A ferromagnet with one antiferromagnetic bond on a graph of six sites and eight bonds

For spins ½, Dᵢⱼ = 1/4 − Sᵢ·Sⱼ projects a pair on its singlet. Up to which K is the polarized state, of energy 0, a ground state?
  (a) H = D₁₂ + 4D₁₃ + 3D₂₅ + D₃₅ + 4D₃₆ + 4D₄₆ + D₅₆ − K·D₂₄
  (b) H = 3D₁₂ + 4D₁₃ + 3D₂₄ + D₂₅ + 4D₃₅ + 4D₄₆ + 4D₅₆ − K·D₃₆
  (c) H = 4D₁₂ + 2D₁₃ + 4D₂₄ + D₂₅ + D₃₅ + 2D₃₆ + D₅₆ − K·D₄₆
  (d) H = 4D₁₂ + 2D₁₃ + 4D₂₄ + 3D₂₅ + 4D₃₅ + 2D₃₆ + 2D₄₆ − K·D₅₆

Bounds are rounded outwards (lower ones down, upper ones up).

(a) By the octopus inequality of Caputo, Liggett and Richthammer, a star of positive couplings obeys Σᵢ JᵢDₖᵢ ≥ Σ JᵢJⱼDᵢⱼ/ΣJ, summed over the pairs of its ends, just as a star of conductances equals a mesh. Remove sites 1, 3, 5 and 6 in turn:
  D₁₂ + 4D₁₃ ≥ (4/5)D₂₃
  (4/5)D₂₃ + D₃₅ + 4D₃₆ ≥ (4/29)D₂₅ + (16/29)D₂₆ + (20/29)D₅₆, making (91/29)D₂₅ and (49/29)D₅₆
  (91/29)D₂₅ + (49/29)D₅₆ ≥ (637/580)D₂₆, making (33/20)D₂₆
  (33/20)D₂₆ + 4D₄₆ ≥ (132/113)D₂₄
So H ≥ (132/113 − K)D₂₄, whatever the number of flipped spins.

One flipped spin with amplitudes cᵢ has 2⟨ψ|Dᵢⱼ|ψ⟩ = (cᵢ − cⱼ)². Take the network's voltages, in reverse order: c₂ = 113, c₄ = 0,
  c₆ = (80c₄ + 33c₂)/113 = 33
  c₅ = (13c₂ + 7c₆)/20 = 85
  c₃ = (5c₅ + 20c₆ + 4c₂)/29 = 53
  c₁ = (c₂ + 4c₃)/5 = 65
Then 2⟨ψ|H|ψ⟩ = 48² + 4·12² + 3·28² + 32² + 4·20² + 4·33² + 52² − 113²K = 14916 − 12769K. The threshold is exactly K = 132/113 ≈ 1.1681.

Subtracting the mean of c leaves this unchanged, and makes the squared norm 28117 − 349²/6 = 46901/6. At K = 2, then, the ground-state energy is at least 132/113 − 2 = −94/113 ≥ −0.8319 and at most (14916 − 25538)/(2·(46901/6)) ≤ −0.6794. Numerically (uncertified) it is −0.700.

(b) Remove sites 1, 4, 2 and 5 in turn:
  3D₁₂ + 4D₁₃ ≥ (12/7)D₂₃
  3D₂₄ + 4D₄₆ ≥ (12/7)D₂₆
  (12/7)D₂₃ + D₂₅ + (12/7)D₂₆ ≥ (12/31)D₃₅ + (144/217)D₃₆ + (12/31)D₅₆, making (136/31)D₃₅ and (136/31)D₅₆
  (136/31)D₃₅ + (136/31)D₅₆ ≥ (68/31)D₃₆, making (20/7)D₃₆
So H ≥ (20/7 − K)D₃₆.

The voltages are c₃ = 14, c₆ = 0,
  c₅ = (c₃ + c₆)/2 = 7
  c₂ = (7c₅ + 12c₃ + 12c₆)/31 = 7
  c₄ = (3c₂ + 4c₆)/7 = 3
  c₁ = (3c₂ + 4c₃)/7 = 11
Then 2⟨ψ|H|ψ⟩ = 3·4² + 4·3² + 3·4² + 4·7² + 4·3² + 4·7² − 14²K = 560 − 196K. The threshold is exactly K = 20/7 ≈ 2.8571.

The squared norm becomes 424 − 42²/6 = 130. At K = 3, then, the ground-state energy is at least 20/7 − 3 = −1/7 ≥ −0.1429 and at most (560 − 588)/(2·130) = −7/65 ≤ −0.1076. Numerically it is −0.108.

(c) Remove sites 1, 2, 3 and 5 in turn:
  4D₁₂ + 2D₁₃ ≥ (4/3)D₂₃
  (4/3)D₂₃ + 4D₂₄ + D₂₅ ≥ (16/19)D₃₄ + (4/19)D₃₅ + (12/19)D₄₅, making (23/19)D₃₅
  (16/19)D₃₄ + (23/19)D₃₅ + 2D₃₆ ≥ (368/1463)D₄₅ + (32/77)D₄₆ + (46/77)D₅₆, making (68/77)D₄₅ and (123/77)D₅₆
  (68/77)D₄₅ + (123/77)D₅₆ ≥ (8364/14707)D₄₆, making (188/191)D₄₆
So H ≥ (188/191 − K)D₄₆.

The voltages are c₄ = 191, c₆ = 0,
  c₅ = (123c₆ + 68c₄)/191 = 68
  c₃ = (23c₅ + 38c₆ + 16c₄)/77 = 60
  c₂ = (12c₄ + 3c₅ + 4c₃)/19 = 144
  c₁ = (2c₂ + c₃)/3 = 116
Then 2⟨ψ|H|ψ⟩ = 4·28² + 2·56² + 4·47² + 76² + 8² + 2·60² + 68² − 191²K = 35908 − 36481K. The threshold is exactly K = 188/191 ≈ 0.9843.

The squared norm becomes 78897 − 579²/6 = 46047/2. At K = 1, then, the ground-state energy is at least 188/191 − 1 = −3/191 ≥ −0.0158 and at most (35908 − 36481)/(2·(46047/2)) ≤ −0.0124. Numerically it is −0.0125.

(d) Remove sites 1, 4, 2 and 3 in turn:
  4D₁₂ + 2D₁₃ ≥ (4/3)D₂₃
  4D₂₄ + 2D₄₆ ≥ (4/3)D₂₆
  (4/3)D₂₃ + 3D₂₅ + (4/3)D₂₆ ≥ (12/17)D₃₅ + (16/51)D₃₆ + (12/17)D₅₆, making (80/17)D₃₅ and (118/51)D₃₆
  (80/17)D₃₅ + (118/51)D₃₆ ≥ (4720/3043)D₅₆, making (404/179)D₅₆
So H ≥ (404/179 − K)D₅₆.

The voltages are c₅ = 179, c₆ = 0,
  c₃ = (120c₅ + 59c₆)/179 = 120
  c₂ = (9c₅ + 4c₃ + 4c₆)/17 = 123
  c₄ = (2c₂ + c₆)/3 = 82
  c₁ = (2c₂ + c₃)/3 = 122
Then 2⟨ψ|H|ψ⟩ = 4·1² + 2·2² + 4·41² + 3·56² + 4·59² + 2·120² + 2·82² − 179²K = 72316 − 32041K. The threshold is exactly K = 404/179 ≈ 2.2570.

The squared norm becomes 83178 − 626²/6 = 53596/3. At K = 3, then, the ground-state energy is at least 404/179 − 3 = −133/179 ≥ −0.7431 and at most (72316 − 96123)/(2·(53596/3)) ≤ −0.6662. Numerically it is −0.678.